Testing six moments of two boson modes

The a are boson annihilation operators. Does any state have these means?
  (a) ⟨a₁³⟩ = 0.1, ⟨a₁³a₂⟩ = 0.7, ⟨a₁†a₁⟩ = 0.25, ⟨a₁†a₁a₂⟩ = 0.2, ⟨a₁†²a₁²⟩ = 0, ⟨a₁†a₂†a₁a₂⟩ = 0.25
  (b) ⟨a₁³⟩ = 0, ⟨a₁³a₂⟩ = 0, ⟨a₁†a₁⟩ = 0.98, ⟨a₁†a₁a₂⟩ = −0.12, ⟨a₁†²a₁²⟩ = 0.72, ⟨a₁†a₂†a₁a₂⟩ = 0.18
  (c) ⟨a₁³⟩ = 0, ⟨a₁³a₂⟩ = 0, ⟨a₁†a₁⟩ = 0.9, ⟨a₁†a₁a₂⟩ = 0.2, ⟨a₁†²a₁²⟩ = 0.4, ⟨a₁†a₂†a₁a₂⟩ = 0.4
  (d) ⟨a₁³⟩ = −0.2, ⟨a₁³a₂⟩ = 0.5, ⟨a₁†a₁⟩ = 0.86, ⟨a₁†a₁a₂⟩ = 0.34, ⟨a₁†²a₁²⟩ = 0.54, ⟨a₁†a₂†a₁a₂⟩ = 0.16

(a) For A = x₁·a₁ + x₂·a₁†² + x₃·a₁a₂ with real x, every state has ⟨A†A⟩ = xᵀMx ≥ 0. Here Mᵢⱼ is the real part of ⟨Oᵢ†Oⱼ⟩, for the operators O in A. The given means are real, so the adjoint of each operator has the same mean:
  M₁₁ = ⟨a₁†a₁⟩; M₁₂ = ⟨a₁³⟩; M₁₃ = ⟨a₁†a₁a₂⟩
  M₂₂ = 2 + 4⟨a₁†a₁⟩ + ⟨a₁†²a₁²⟩; M₂₃ = ⟨a₁³a₂⟩
  M₃₃ = ⟨a₁†a₂†a₁a₂⟩
With the given numbers, M = [[0.25, 0.1, 0.2], [0.1, 3, 0.7], [0.2, 0.7, 0.25]]. No principal 2 × 2 minor is negative. Completing squares,
  20xᵀMx = (1/5)(5x₁ + 2x₂ + 4x₃)² + (1/45)(62x₂ + 9x₃)² − (236/9)x₂².

The squared forms are independent, so a negative coefficient makes xᵀMx negative for some x, and no state has these means. For example, A = 2a₁ − 4a₁a₂ + a₁†² demands 2 + 8⟨a₁†a₁⟩ + 4⟨a₁³⟩ − 16⟨a₁†a₁a₂⟩ − 8⟨a₁³a₂⟩ + 16⟨a₁†a₂†a₁a₂⟩ + ⟨a₁†²a₁²⟩ ≥ 0, but 2 + 8·0.25 + 4·0.1 − 16·0.2 − 8·0.7 + 16·0.25 = −0.4.

(b) With the given numbers, M = [[0.98, 0, −0.12], [0, 6.64, 0], [−0.12, 0, 0.18]]. Completing squares,
  50xᵀMx = 332x₂² + (−2x₁ + 3x₃)² + 45x₁².

No square has a negative coefficient, which proves nothing by itself. But the means are those of (−1 − 2a₁† + 3a₁†a₂† + 3a₁†² + 3a₂†²)|0⟩, of squared norm 50.

(c) With the given numbers, M = [[0.9, 0, 0.2], [0, 6, 0], [0.2, 0, 0.4]]. Completing squares,
  10xᵀMx = 60x₂² + (x₁ + 2x₃)² + 8x₁².

The means pass, and are those of (1 − a₁† − 2a₁†a₂† − a₁†² + a₂†²)|0⟩, of squared norm 10.

(d) With the given numbers, M = [[0.86, −0.2, 0.34], [−0.2, 5.98, 0.5], [0.34, 0.5, 0.16]]. Completing squares,
  50xᵀMx = (1/8)(17x₁ + 25x₂ + 8x₃)² + (5/88)(11x₁ − 101x₂)² − (3946/11)x₂².

No state has these means: A = 3a₁ − 7a₁a₂ + a₁†² demands 2 + 13⟨a₁†a₁⟩ + 6⟨a₁³⟩ − 42⟨a₁†a₁a₂⟩ − 14⟨a₁³a₂⟩ + 49⟨a₁†a₂†a₁a₂⟩ + ⟨a₁†²a₁²⟩ ≥ 0, but 2 + 13·0.86 + 6·(−0.2) − 42·0.34 − 14·0.5 + 49·0.16 + 0.54 = −0.92.